How small can At⁶⁺ be?

The astatine ion At⁶⁺ has 79 electrons and a fixed nucleus, with H = Σᵢ(−½∇ᵢ² − 85/rᵢ) + W (continuum, nonrelativistic, atomic units), where W sums 1/rᵢⱼ over 3081 pairs. What do bounds on energies prove about ⟨Σrᵢ⟩, ⟨Σrᵢ²⟩ and ⟨Σ1/rᵢ²⟩ in an exact ground state, of energy E?

Bounds are rounded outwards (lower ones down, upper ones up), as are the two percentages that pin ⟨Σ1/rᵢ²⟩. The gap and percentages come from the printed numbers.

The Hartree–Fock determinant [Xe] 4f¹⁴ 5d¹⁰ 6s ²S gives E ≤ −21259. So for an observable A and any number t, a lower bound L on H + tA gives, in the ground state, t⟨A⟩ ≥ L − E ≥ L + 21259. Smearing the 79 electrons to Gaussians of width s lowers their repulsion, and their difference from a screening charge (charges q shaped like exp(−r²/a²)) has a positive Coulomb energy. Dropping that square gives Onsager's inequality W ≥ Σᵢu(rᵢ) − D, with u(r) = maxₛ[Σq erf(r/√(a² + s²))/r − 1/(√(2π)s)] and D = ΣΣqq′/√(π(a² + a′²)). That leaves independent electrons, whose lowest levels we add up. At t = 0, (q, a) = (3.7, 0.025), (14.5, 0.09), (34.3, 0.28), (26, 0.78) gives D ≤ 8133.22 (the unrounded sum of self-energies near 218, 932, 1676, 346 and cross terms near 648, 509, 139, 1908, 542, 1214). At a few radii, with one term for each Gaussian and the smeared electron's self-energy last, adding the terms as rounded:

r | best s | u(r) | screened charge 85 − ru
0.01 | 0.013 | 142 + 179 + 138 + 38 − 31 = 466 | 80.3
0.03 | 0.017 | 104 + 172 + 137 + 38 − 23 = 428 | 72.2
0.1 | 0.037 | 36.9 + 123.8 + 131.5 + 37.4 − 10.8 = 318.8 | 53.1
0.3 | 0.086 | 12.3 + 48.3 + 97.5 + 35.6 − 4.6 = 189.1 | 28.3
1 | 0.31 | 3.70 + 14.50 + 34.28 + 23.61 − 1.29 = 74.80 | 10.2
3 | 1.2 | 1.23 + 4.83 + 11.43 + 8.64 − 0.33 = 25.80 | 7.6

Lower bounds on the filled levels of −½∇² − 85/r + u are 1s² −3160.97, 2s² −544.69, 2p⁶ −527.13, 3s² −136.21, 3p⁶ −127.42, 3d¹⁰ −110.57, 4s² −34.61, 4p⁶ −30.59, 4d¹⁰ −23.03, 4f¹⁴ −12.64, 5s² −9.00, 5p⁶ −7.52, 5d¹⁰ −4.98, 6s −3.31, so E ≥ −13492.99 − 8133.22 ≥ −21627. That gap, 368 or 1.7% of the upper bound's size, gets divided by t, so t can't be small, while a large t distorts the atom.

The virial theorem puts the kinetic energy at T ≤ 21627. Hardy's inequality gives ⟨Σ1/rᵢ²⟩ ≤ 8T ≤ 173016. Filling oscillator shells, 2 × 1.5 + 6 × 2.5 + 12 × 3.5 + 20 × 4.5 + 30 × 5.5 + 9 × 6.5 = 373.5, gives ⟨Σrᵢ²⟩ ≥ 373.5²/2T ≥ 3.2. Filling hydrogenic ones gives ⟨Σ1/rᵢ⟩ ≤ 2√((2/2 + 8/8 + 18/18 + 32/32 + 19/50)T) ≤ 616, so ⟨Σrᵢ⟩ ≥ 79²/616 ≥ 10.1. Adding tA to the one-electron potential, and refitting the screening, gives, around the best t:

A | t | L | ⟨A⟩
Σ1/rᵢ² | −0.02 | −22466 | ≤ 60350
Σ1/rᵢ² | −0.05 | −24105 | ≤ 56920
Σ1/rᵢ² | −0.1 | −29478 | ≤ 82190
Σ1/rᵢ² | 0.03 | −20603 | ≥ 21866
Σ1/rᵢ² | 0.07 | −19523 | ≥ 24800
Σ1/rᵢ² | 0.15 | −17933 | ≥ 22173
Σrᵢ | 50 | −20136 | ≥ 22.4
Σrᵢ | 100 | −18838 | ≥ 24.2
Σrᵢ | 200 | −16496 | ≥ 23.8
Σrᵢ² | 50 | −20801 | ≥ 9.1
Σrᵢ² | 100 | −20197 | ≥ 10.6
Σrᵢ² | 200 | −19219 | ≥ 10.2

With the term 100r², (q, a) = (2.5, 0.02), (10.1, 0.067), (21.3, 0.18), (44.9, 0.4) gives D ≤ 9789.62 and, per electron, the lower bounds 1s² −3122.18, 2s² −509.66, 2p⁶ −491.64, 3s² −104.12, 3p⁶ −95.21, 3d¹⁰ −78.06, 4s² 0.12, 4p⁶ 4.16, 4d¹⁰ 11.64, 4f¹⁴ 21.29, 5s² 44.79, 5p⁶ 46.83, 5d¹⁰ 50.31, 5g 53.69, so H + tA ≥ −10406.61 − 9789.62 ≥ −20197. Hence ⟨Σrᵢ²⟩ ≥ (−20197 + 21259)/100 ≥ 10.6. Compared with t = 0, this filling has 1 more in 5g, with 1 fewer in 6s.

With the term 100r, (q, a) = (2.7, 0.021), (11.2, 0.072), (26.4, 0.2), (38.4, 0.43) gives D ≤ 9813.28 and, per electron, the lower bounds 1s² −3119.38, 2s² −500.93, 2p⁶ −483.93, 3s² −88.64, 3p⁶ −80.25, 3d¹⁰ −64.20, 4s² 21.40, 4p⁶ 25.30, 4d¹⁰ 32.50, 4f¹⁴ 41.75, 5s² 65.38, 5p⁶ 67.33, 5d¹⁰ 70.73, 5f 74.39, so H + tA ≥ −9024.45 − 9813.28 ≥ −18838. Hence ⟨Σrᵢ⟩ ≥ (−18838 + 21259)/100 ≥ 24.2.

The term −0.05/r² lowers the effective l of s states to √(¼ − 0.1) − ½ = −0.11. Then (q, a) = (3.4, 0.021), (14.2, 0.083), (34.1, 0.27), (26.7, 0.75) gives D ≤ 8332.15 and, per electron, the lower bounds 1s² −4110.77, 2s² −637.62, 2p⁶ −547.20, 3s² −156.06, 3p⁶ −130.95, 3d¹⁰ −111.16, 4s² −39.41, 4p⁶ −31.14, 4d¹⁰ −22.83, 4f¹⁴ −12.19, 5s² −10.08, 5p⁶ −7.59, 5d¹⁰ −4.91, 6s −3.58, so H + tA ≥ −15772.40 − 8332.15 ≥ −24105. Hence ⟨Σ1/rᵢ²⟩ ≤ (−24105 + 21259)/(−0.05) ≤ 56920.

For comparison, per electron in the determinant's (not canonical) orbitals:

subshell | ⟨1/r²⟩ | ⟨r⟩ | ⟨r²⟩
1s | 14294 | 0.0178 | 0.000423
2s | 1610 | 0.0747 | 0.00653
2p | 538 | 0.0631 | 0.00481
3s | 372 | 0.187 | 0.0399
3p | 124 | 0.178 | 0.0365
3d | 72.7 | 0.155 | 0.0279
4s | 97.2 | 0.405 | 0.185
4p | 32.3 | 0.407 | 0.188
4d | 17.8 | 0.408 | 0.192
4f | 10.5 | 0.408 | 0.196
5s | 21.7 | 0.882 | 0.868
5p | 6.91 | 0.933 | 0.976
5d | 3.20 | 1.08 | 1.32
6s | 4.28 | 1.95 | 4.18
sum over all 79 | 38085 | 36.7 | 31.8

So ⟨Σ1/rᵢ²⟩, of which 1s supplies 75%, is pinned between 65% and 150% of the determinant's value. The bound on ⟨Σrᵢ⟩ reaches 66% (from T alone, 28%), and that on ⟨Σrᵢ²⟩, of which 5d supplies 42%, reaches 33% (from T alone, 10%). Neither gets an upper bound, since for t < 0 the energy is unbounded below.